SU(3) electrons at fillings 1/2, 3/5 and 3/2 of the n = 1 Landau level, with Yukawa repulsion

Electrons with three degenerate flavours on the infinite plane are confined to the n = 1 Landau level, with ν particles per flux quantum. Lengths are in magnetic lengths ℓ, and energies in e²/ℓ. The pair potential is v(r) = exp(−0.2r)/r, with transform v̂(k) = 2π/√(k² + 0.04). The level's form factor is F = 1 − (1/2)x, with x = k². We bound ε, the least interaction energy per particle less the uniform mean field, over all flavour states, in this projected model.

Bounds are rounded outwards: lower ones and their terms down, and upper ones (the trial states' energies) up. Gaps and percentages come from the printed numbers.

The guiding centres Rⱼ have a structure factor s = ⟨|Σⱼ exp(ik·Rⱼ)|²⟩/N ≥ 0, averaged over angles and without the mean density's peak. Write x = k² and [f] = ∫s f exp(−x/2) dx. A particle has on average aₘ = 2ν − 2(−1)ᵐ + [Lₘ] ≥ 0 partners of relative angular momentum m, with Laguerre's Lₘ(x). Swapping a pair's flavours gives −(−1)ᵐ, so the SU(3) generators' structure factor, also nonnegative, has moments [Lₘ]′ = 16/3 − (4/3)aₘ for even m and −16/3 + (2/3)aₘ for odd m. With U = (1 − (1/2)x)² v̂/(4π), ε = ε₀ + [U]/2, where ε₀ = −½∫U exp(−x/2) dx = −0.38846, rounded down. Since s ≥ 0, any W ≤ U has [W] ≤ [U], and any Y ≥ 0 has [Y] ≥ 0. A certificate is a W whose moment the constraints bound from below. Interval arithmetic proves each inequality for all x > 0.

ν = 1/2.
W = (29/300)L₀ + 0.0941L₂ + 0.0108L₃ = 6047/30000 − 0.2206x + 0.1265x²/2 − 0.0108x³/6 ≤ U
Y = 0.0001L₀ ≥ 0

x | 0.5 | 1 | 2.2 | 4 | 7 | 10 | 15
U | 0.3827 | 0.1226 | 0.0033 | 0.2488 | 1.178 | 2.525 | 5.447
W | 0.1069 | 0.0424 | 0.0032 | 0.2160 | 1.139 | 2.521 | 5.049
Y | 0.0001 | 0.0001 | 0.0001 | 0.0001 | 0.0001 | 0.0001 | 0.0001

So [W] − [Y]′ = 0.3594 − (6047/15000)ν + 0.0968a₀ + 0.0941a₂ + 0.0108a₃, and ε ≥ −0.38846 + 0.07891 = −0.30955.

ν = 3/5.
W = 0.0938L₀ + 0.0914L₂ + 0.0091L₃ = 0.1943 − 0.2101x + 0.1187x²/2 − 0.0091x³/6 ≤ U

x | 0.5 | 1 | 2.1 | 4 | 7 | 11.4 | 15
U | 0.3827 | 0.1226 | 0.0009 | 0.2488 | 1.178 | 3.266 | 5.447
W | 0.1039 | 0.0420 | 0.0008 | 0.2064 | 1.112 | 3.265 | 5.278

So [W] = 0.3522 − 0.3886ν + 0.0938a₀ + 0.0914a₂ + 0.0091a₃, and ε ≥ −0.38846 + 0.05952 = −0.32894.

ν = 3/2. No short certificate was found that gains much.

Upper bounds come from Hartree–Fock states with full flavours and one partly filled. Uniform occupation f of a flavour gives its particles fε₀.

State | ν = 1/2 | ν = 3/5 | ν = 3/2
uniform occupation | −0.1942 | −0.2330 | −0.3237
stripes | −0.2711 (period 5) | −0.2937 (period 5) | −0.3493 (period 5)
triangular Wigner crystal | −0.2652 | −0.2943 (of holes) | −0.3473
triangular crystal of 2-particle bubbles | −0.2740 | −0.2982 (of holes) | −0.3503
triangular crystal of 3-particle bubbles | −0.2688 | −0.2868 (of holes) | −0.3485

Optimized lower bounds follow, first from the pair constraints up to a given m, and last with one group of them left out.

Constraints | ν = 1/2 | ν = 3/5 | ν = 3/2 | Time
s ≥ 0 alone | −0.3885 | −0.3885 | −0.3885 | –
m ≤ 1 | −0.3885 | −0.3885 | −0.3885 | 0.03 s
m ≤ 3 | −0.3091 | −0.3290 | −0.3885 | 0.05 s
m ≤ 5 | −0.3091 | −0.3290 | −0.3885 | 0.07 s
m ≤ 7 | −0.3091 | −0.3288 | −0.3885 | 0.09 s
m ≤ 11 | −0.3091 | −0.3288 | −0.3885 | 0.1 s
m ≤ 15 | −0.3090 | −0.3288 | −0.3885 | 0.2 s
m ≤ 19 | −0.3089 | −0.3288 | −0.3885 | 0.2 s
m ≤ 18 without aₘ ≥ 0 | −0.3885 | −0.3885 | −0.3885 | –
m ≤ 19 without the flavour channel | −0.3089 | −0.3288 | −0.3885 | –

With gaps relative to the best trial energy:
At ν = 1/2, −0.3089 ≤ ε ≤ −0.2740 (13%); at maximal polarization, the pair constraints of the one partly filled flavour give ε ≥ −0.3082.
At ν = 3/5, −0.3288 ≤ ε ≤ −0.2982 (10%); at maximal polarization, the pair constraints of the one partly filled flavour give ε ≥ −0.3214.
At ν = 3/2, −0.3885 ≤ ε ≤ −0.3503 (11%); at maximal polarization, the pair constraints of the one partly filled flavour give ε ≥ −0.3617.

The first amplitudes at the relaxations' optima are uncertified, and 0 means under 0.0005. They're left out for ν = 3/2.

m | 0 | 1 | 2 | 3 | 4 | 5 | 6 | 7
pseudopotential Vₘ | 0.451 | 0.265 | 0.306 | 0.177 | 0.131 | 0.104 | 0.0861 | 0.0730
ν = 1/2: aₘ with pair constraints | 0 | 1.34 | 0 | 0 | 0.45 | 5.48 | 0 | 0.88
in the best trial state | 0 | 1.45 | 0 | 1.64 | 0 | 2.28 | 0 | 2.47
ν = 3/5: aₘ with pair constraints | 0 | 1.96 | 0 | 0 | 1.94 | 4.23 | 0 | 0
in the best trial state | 0 | 2.09 | 0 | 1.91 | 0 | 2.45 | 0 | 2.71